The best order of 7 unequal ions on a ring

7 classical particles move on a circle of radius 1: 3 of kind A (charge q = 1), 2 of kind B (charge q = 2), 1 of kind C (charge q = 3) and 1 of kind D (charge q = 4). A pair at chord distance r adds qq′/r. Find the order in the ground state, and enclose its energy E₀.

Bounds, including the cost of other orders, are rounded outwards (lower ones down, upper ones up), and the closest rival's energy down and its slack up. Percentages come from the printed bounds.

Clusters first. Each pair is best off diametrically opposite, which gives AA 3 × 0.5, AB 6 × 1, AC 3 × 1.5, AD 3 × 2, BB 1 × 2, BC 2 × 3, BD 2 × 4, CD 1 × 6. So E₀ ≥ 40. The sum of a triple's three such pair energies has the minimum (certified as below) AAA 1.732 (×1), AAB 2.859 (×6), AAC 3.954 (×3), AAD 5.032 (×3), ABB 4.569 (×3), ABC 6.228 (×6), ABD 7.859 (×6), ACD 10.611 (×3), BBC 9.206 (×1), BBD 11.437 (×1), BCD 14.893 (×2). Each pair lies in 5 triples, and dividing the total by 5 gives E₀ ≥ 45.26. The 35 clusters of 4, divided by 10, give 49.44. The 21 clusters of 5, divided by 10, give 52.98.

In a fixed cyclic order a pair's angle θ stays between 0 and 2π, and with r = 2 sin(θ/2) its energy has a second derivative of at least (1/8)qq′. Under shifts δ with Σqδ = 0, the pairs' Taylor terms ½ × (1/8)qq′(δ − δ′)² add up to (7/8)Σqδ², as Σq = 14. So trial angles with net torques G (per radian) bound their whole order by E ≥ E_trial − Σ (2/7)G²/q. Take ABBACAD at 0, 43.9, 97.2, 140.5, 191.2, 243.4, 302.2 degrees. For each later particle, a row gives the distance, the pair energy and the torque on that particle, each calculated from the angles.
A₁ | 0.748, 2.675247, 3.3191 | 1.5, 1.333136, 0.5877 | 1.882, 0.53125, 0.0954 | 1.99, 1.507193, −0.0739 | 1.702, 0.587675, −0.1815 | 0.967, 4.138367, −3.7483
B₂ | 0.897, 4.458919, 4.4424 | 1.493, 1.339337, 0.5967 | 1.919, 3.126433, 0.4586 | 1.971, 1.014656, −0.0872 | 1.551, 5.157991, −2.0996
B₃ | 0.738, 2.710499, 3.4143 | 1.463, 4.101982, 1.9126 | 1.914, 1.045136, 0.1588 | 1.953, 4.097118, −0.4542
A₄ | 0.856, 3.503472, 3.6975 | 1.564, 0.639333, 0.2547 | 1.975, 2.025777, 0.1631
C₅ | 0.88, 3.409562, 3.4799 | 1.648, 7.280438, 2.5019
A₆ | 0.982, 4.074118, 3.6152
particle | G | slack
A₁ | 0.0015 | 6.4×10⁻⁷
B₂ | 0.0082 | 9.6×10⁻⁶
B₃ | −0.0014 | 2.8×10⁻⁷
A₄ | −0.0089 | 2.3×10⁻⁵
C₅ | 0.013 | 1.6×10⁻⁵
A₆ | 0.0095 | 2.6×10⁻⁵
D₇ | −0.0219 | 3.4×10⁻⁵
The rows' pair energies sum to 10.772868 + 15.097336 + 11.954735 + 6.168582 + 10.69 + 4.074118. The minimum for ABBACAD is therefore in [58.75752, 58.75764].

trial for ABBACAD | lower | upper | gap/E₀
equal spacing | 56.1 | 59.2 | 5.3%
equilibrium rounded to 5° | 58.14 | 58.83 | 1.2%
equilibrium rounded to 1° | 58.7525 | 58.7583 | 0.0099%
equilibrium rounded to 0.1° | 58.75752 | 58.75764 | 0.00020%
Measured from the final upper bound, the cluster bounds leave 32%, 23%, 16% and 9.8%.

The closest rival, ABACBAD, taken at 0, 43.7, 87, 137.8, 200, 244.3, 302.3, has the torques −0.0062, 0.0218, 0.0005, −0.0247, 0.0095, 0.0088, −0.0096, so it can't go below its energy less its slack, 58.76418 − 0.00018 = 58.764. Certifying all 30 orders (up to rotation and reflection) at their equilibria, in interval arithmetic, took 0.09 s. The table has the lowest 14 and the highest two.
rank | order | spacings, each to the nearest degree | E, at least
1 | ABBACAD | 44, 53, 43, 51, 52, 59, 58 | 58.757624
2 | ABACBAD | 44, 43, 51, 62, 44, 58, 58 | 58.76416
3 | AACBBAD | 34, 51, 62, 54, 44, 58, 57 | 58.7795
4 | ABABCAD | 44, 43, 43, 62, 52, 59, 58 | 58.7889
5 | ABACABD | 44, 43, 51, 51, 44, 70, 58 | 58.7896
6 | AACABBD | 34, 50, 51, 43, 54, 70, 57 | 58.8099
7 | AABBCAD | 34, 42, 54, 62, 52, 59, 57 | 58.8100
8 | AABCBAD | 34, 43, 62, 62, 44, 58, 57 | 58.8113
9 | ABABDAC | 43, 43, 43, 70, 59, 52, 51 | 58.8149
10 | AACBABD | 34, 50, 62, 43, 43, 70, 57 | 58.8287
11 | AABCABD | 34, 43, 62, 51, 44, 70, 57 | 58.8343
12 | AABDABC | 33, 43, 69, 58, 44, 62, 50 | 58.8444
13 | AABBDAC | 33, 42, 54, 70, 59, 52, 50 | 58.8510
14 | AABACBD | 34, 42, 43, 51, 63, 71, 57 | 58.863
29 | AAABBDC | 33, 32, 42, 54, 70, 80, 50 | 59.035
30 | AAABCDB | 32, 32, 42, 62, 80, 70, 42 | 59.075
The first equilibrium's energy is at most 58.757625. So 58.757624 ≤ E₀ ≤ 58.757625, and the ground state is ABBACAD. Any inequivalent order costs at least 0.0065 more, about 0.011% of E₀.